A wire network of eight cells at flux 1/12 per square

· · 1 ·
2 3 4 5
6 7 8 ·

Equal digits mark the unit squares of one cell, and thin wires follow the cells' outlines. With f = 1/12 flux quanta per square, bound the lowest eigenvalue λ of (−i d/ds − a)², where a is the vector potential along a wire and junctions are Kirchhoff. In a superconductor, λ sets the Little–Parks shift of Tc.

Bounds are rounded outwards (lower ones down, upper ones up). Percentages come from the printed bounds.

From the picture's lower left corner, the junctions are at A(1, 2), B(2, 2), C(3, 2), D(0, 1), E(1, 1), F(2, 1), G(3, 1), H(1, 0), I(2, 0). A ring of length P whose flux is δ from an integer costs at least (2πδ/P)². Share out each wire's kinetic energy among rings:

cells enclosed | wires | P | flux | level | share | share×level ≥
2, 6 | AD AE DH EH | 6 | 1/6 | π²/324 | 1/2 | 0.0152
3, 4 | AB AE BC CG EF FG | 6 | 1/6 | π²/324 | 1/4 | 0.0076
4, 5 | BC BF CG′ FG | 6 | 1/6 | π²/324 | 1/4 | 0.0076
6, 7 | DE DH EF FI HI | 6 | 1/6 | π²/324 | 1/4 | 0.0076
1, 4, 8 | BC′ BF CG FI GI | 8 | 1/4 | π²/256 | 1/2 | 0.0192
1, 2, 3, 4, 5 | AB AD BC′ CG′ DE EF FG | 12 | 5/12 | 25π²/5184 | 1/4 | 0.0118
1, 4, 5, 7, 8 | BC′ BF CG′ EF EH GI HI | 12 | 5/12 | 25π²/5184 | 1/4 | 0.0118
2, 3, 4, 5, 7 | AB AD BC CG′ DE EH FG FI HI | 12 | 5/12 | 25π²/5184 | 1/4 | 0.0118
3, 4, 6, 7, 8 | AB AE BC CG DE DH GI HI | 10 | 5/12 | π²/144 | 1/4 | 0.0171

No wire's shares may exceed 1 in all, and each wire collects share×level from every ring through it. The phase θ is for later.

wire | cells beside it | ℓ | θ = 2πf∫x dy | share used | cost per probability
AB | 3 | 1 | 0 | 1 | 0.0076 + 0.0118 + 0.0118 + 0.0171 = 0.0483
AD | 2 | 2 | 0 | 1 | 0.0152 + 0.0118 + 0.0118 = 0.0388
AE | 2, 3 | 1 | −π/6 | 1 | 0.0152 + 0.0076 + 0.0171 = 0.0399
BC | 1, 4 | 1 | 0 | 1 | 0.0076 + 0.0076 + 0.0118 + 0.0171 = 0.0441
BC′ | 1 | 3 | −π/6 | 1 | 0.0192 + 0.0118 + 0.0118 = 0.0428
BF | 3, 4 | 1 | −π/3 | 1 | 0.0076 + 0.0192 + 0.0118 = 0.0386
CG | 4, 5 | 1 | −π/2 | 1 | 0.0076 + 0.0192 + 0.0171 = 0.0439
CG′ | 5 | 3 | −2π/3 | 1 | 0.0076 + 0.0118 + 0.0118 + 0.0118 = 0.0430
DE | 2, 6 | 1 | 0 | 1 | 0.0076 + 0.0118 + 0.0118 + 0.0171 = 0.0483
DH | 6 | 2 | 0 | 1 | 0.0152 + 0.0076 + 0.0171 = 0.0399
EF | 3, 7 | 1 | 0 | 1 | 0.0076 + 0.0076 + 0.0118 + 0.0118 = 0.0388
EH | 6, 7 | 1 | −π/6 | 1 | 0.0152 + 0.0118 + 0.0118 = 0.0388
FG | 4, 8 | 1 | 0 | 1 | 0.0076 + 0.0076 + 0.0118 + 0.0118 = 0.0388
FI | 7, 8 | 1 | −π/3 | 1 | 0.0076 + 0.0192 + 0.0118 = 0.0386
GI | 8 | 2 | −π/2 | 1 | 0.0192 + 0.0118 + 0.0171 = 0.0481
HI | 7 | 1 | 0 | 1 | 0.0076 + 0.0118 + 0.0118 + 0.0171 = 0.0483

The cheapest wire bounds the whole, so λ ≥ 0.0386, set by BF and FI. From above, London's trial state has constant modulus. If its phase winds (0, 0, 0, 0, 0, 0, 0, 0) times around the cells, its loop currents 2πj obey Kirchhoff's equations, with lengths as resistances and winding − flux as the source:

4j₁ − j₄ = −1/12
4j₂ − j₃ − j₆ = −1/12
−j₂ + 4j₃ − j₄ − j₇ = −1/12
−j₁ − j₃ + 4j₄ − j₅ − j₈ = −1/12
−j₄ + 4j₅ = −1/12
−j₂ + 4j₆ − j₇ = −1/12
−j₃ − j₆ + 4j₇ − j₈ = −1/12
−j₄ − j₇ + 4j₈ = −1/12

Thus j ≈ (−0.0384, −0.0498, −0.0667, −0.0703, −0.0384, −0.0491, −0.0633, −0.0542), and Σj×(right side) ≈ 0.03585. Times 4π², over the total length 23, this gives λ ≤ 0.06154. The windings (0, 0, 0, 0, 0, 0, 0, 1) give the next-lowest value, 0.3889.

Solving on each wire gives an exact count. The levels below k² number Σ⌊kℓ/π⌋ plus the negative pivots of the Hermitian matrix with diagonal Σ cot kℓ and off-diagonals −Σexp(iθ)/sin kℓ.

Here every kℓ is below π, so only the pivots count.

k | pivots, A to I | count
0.2462 | 9.82, 11.3, 7.54, 7.16, 10.3, 11.4, 4.37, 5.21, 0.0014 | 0
0.2463 | 9.82, 11.3, 7.54, 7.16, 10.3, 11.4, 4.36, 5.20, −0.0035 | 1

The count gives 0.060614 ≤ λ ≤ 0.060664. The rings reach 64% of that upper bound, and London's exceeds it by 1.4%.

The three methods at this and other fields:

flux f | rings' bound, best shares | λ | London's bound | windings
1/20 | 0.0147 | 0.0220 to 0.0221 | 0.0222 | (0, 0, 0, 0, 0, 0, 0, 0)
1/12 | 0.0409 | 0.060614 to 0.060664 | 0.0616 | (0, 0, 0, 0, 0, 0, 0, 0)
1/10 | 0.0589 | 0.0866 to 0.0867 | 0.0887 | (0, 0, 0, 0, 0, 0, 0, 0)
1/5 | 0.109 | 0.248 to 0.249 | 0.355 | (0, 0, 0, 0, 0, 0, 0, 0)
3/10 | 0.160 | 0.354 to 0.355 | 0.497 | (0, 0, 0, 1, 0, 0, 1, 0)
2/5 | 0.224 | 0.446 to 0.447 | 0.541 | (0, 1, 0, 1, 0, 0, 1, 0)
1/2 | 0.357 | 0.462 to 0.463 | 0.583 | (0, 1, 0, 1, 0, 0, 1, 0)